Classical spins with Dzyaloshinskii–Moriya, compass and single-ion terms on the square bilayer, with J₁, D₁, J₁′, K₁′ and A

The infinite square bilayer consists of the integer points (x, y, z) with z = 0 or 1, with metric R² = x² + y² + z². Each site has a classical unit vector S in three dimensions, and each pair of class 1 has the energy J₁ S·S′ + D₁ n·(S×S′) and each pair of class 1′ has the energy J₁′ S·S′ + K₁′(n·S)(n·S′). For the separation (x, y, z) from S to S′, n is the shortest integer vector along it. Each site adds A S_z².

class | R² | example | pairs per site
1 | 1 | (0,0,0) to (1,0,0), Δz = 0 | 2
1′ | 1 | (0,0,0) to (0,0,1), Δz = ±1 | 1/2

Bound the ground-state energy per site, E₀, for (J₁, D₁, J₁′, K₁′, A) = (6, −1, −2, 1, −1), (5, −6, −2, 3, −2), (−6, 6, 1, 2, 2) and (−5, 2, −3, −1, −3).

Decimal bounds are rounded outwards (lower ones down, upper ones up). Gaps come from the printed bounds.

The Luttinger–Tisza method relaxes |S| = 1 on every site to ⟨|S|²⟩ = 1 on average. The energy is then a quadratic form in Fourier modes, so E₀ ≥ min λ(k), where λ is the lowest eigenvalue of Λ = ½ Σ M e^(ik·r), summed over the separations r from one sublattice to another, with M the matrix of a bond S·MS′ (and twice the single-ion matrix at r = 0). Here k·r = ux + vy, and the sublattices are those of (0,0,0) and (0,0,1). The nonzero upper entries are
Λ(1x,1x) = Λ(1y,1y) = Λ(2x,2x) = Λ(2y,2y) = J₁(cos u + cos v)
Λ(1x,1z) = Λ(2x,2z) = −D₁ i sin v
Λ(1x,2x) = Λ(1y,2y) = (1/2)J₁′
Λ(1y,1z) = Λ(2y,2z) = D₁ i sin u
Λ(1z,1z) = Λ(2z,2z) = J₁(cos u + cos v) + A
Λ(1z,2z) = (1/2)J₁′ + (1/2)K₁′

Symmetric points of the zone, with some exact eigenvalues, are:
k₁ = (0°, 0°): (4J₁ − J₁′)/2 (×2), (4J₁ − J₁′ − K₁′ + 2A)/2, (4J₁ + J₁′)/2 (×2), (4J₁ + J₁′ + K₁′ + 2A)/2
k₂ = (180°, 0°): −J₁′/2 (×2), (2A − J₁′ − K₁′)/2, J₁′/2 (×2), (J₁′ + K₁′ + 2A)/2
k₃ = (180°, 180°): (−4J₁ − J₁′)/2 (×2), (2A − 4J₁ − J₁′ − K₁′)/2, (J₁′ − 4J₁)/2 (×2), (J₁′ + K₁′ + 2A − 4J₁)/2

For (6, −1, −2, 1, −1), the largest singular value of M is √37 in class 1 and 2 in class 1′, and the single-ion term is at least −1, so term by term E₀ ≥ −2·√37 − (1/2)·2 − 1 ≥ −14.17.
In floating point, λ = 21/2, −3/2, −27/2 at the symmetric points. The least found is −27/2, at k₃. A grid of N steps along each reciprocal period misses at most B(2π/N)²/8, where B sums bounds on Λ's second derivatives in those phases. With B = 14, the grids N = 8, 64, 8192 (refined only where needed, in interval arithmetic) each have the least λ = −27/2, and so prove E₀ ≥ −14.6, −13.517, −13.5001.
Collinear spins with periods (1,1,0), (1,−1,0), pointing along [0,0,−1] at (0,0,0), (0,0,1); [0,0,1] at (1,0,0), (1,0,1), have energies per site, coupling by coupling, of (−12, 0, −1, 1/2, −1) and E = −27/2. So −13.5001 ≤ E₀ ≤ −27/2. Relative to the size of the upper bound, the gaps were 5.0% (terms) and 0.00074% (Luttinger–Tisza, all from the grid and rounding).

For (5, −6, −2, 3, −2), the largest singular value of M is √61 in class 1 and 2 in class 1′, and the single-ion term is at least −2, so term by term E₀ ≥ −2·√61 − (1/2)·2 − 2 ≥ −18.63.
Here λ = 15/2, −5/2, −25/2 at the symmetric points. The least found is −14.3706, at k = (139.7°, 139.7°). With B = 22, the grids N = 8, 64, 8192 have the least λ = −14.3263, −14.3689, −14.37057, and so prove E₀ ≥ −16.1, −14.396, −14.3706, in 0.1 s.
Coplanar spins, optimized in the 36-site cell with periods (1,1,0), (9,−9,0) (directions not listed), have energies (−7.6588, −5.4530, −1, 0.7672, −1.0229) and E ≤ −14.3675. So −14.3706 ≤ E₀ ≤ −14.3675. The gaps were 30% (terms) and 0.022% (Luttinger–Tisza).

For (−6, 6, 1, 2, 2), the largest singular value of M is √72 in class 1 and 3 in class 1′, and the single-ion term is at least 0, so term by term E₀ ≥ −2·√72 − (1/2)·3 ≥ −18.48.
Here λ = −25/2, −1/2, 23/2 at the symmetric points. The least found is −14.7224, at k = (35.1°, 35.1°). With B = 24, the grids N = 8, 64, 8192 have the least λ = −14.5146, −14.7182, −14.7224, and so prove E₀ ≥ −16.4, −14.748, −14.7225, in 0.1 s.
Coplanar spins, optimized in the 20-site cell with periods (1,1,0), (5,−5,0) (directions not listed), have energies (−9.7001, −4.9833, −1/2, −0.4754, 0.9508) and E ≤ −14.7080. So −14.7225 ≤ E₀ ≤ −14.7080. The gaps were 26% (terms) and 0.099% (Luttinger–Tisza).

For (−5, 2, −3, −1, −3), the largest singular value of M is √29 in class 1 and 4 in class 1′, and the single-ion term is at least −3, so term by term E₀ ≥ −2·√29 − (1/2)·4 − 3 ≥ −15.78.
Here λ = −15, −5, 5 at the symmetric points. The least found is −15, at k₁. With B = 14, the grids N = 8, 64, 8192 each have the least λ = −15, and so prove E₀ ≥ −16.1, −15.017, −15.0001.
Parallel spins along (0,0,1) have energies (−10, 0, −3/2, −1/2, −3) and E = −15. So −15.0001 ≤ E₀ ≤ −15. The gaps were 5.2% (terms) and 0.00067% (Luttinger–Tisza, all from the grid and rounding).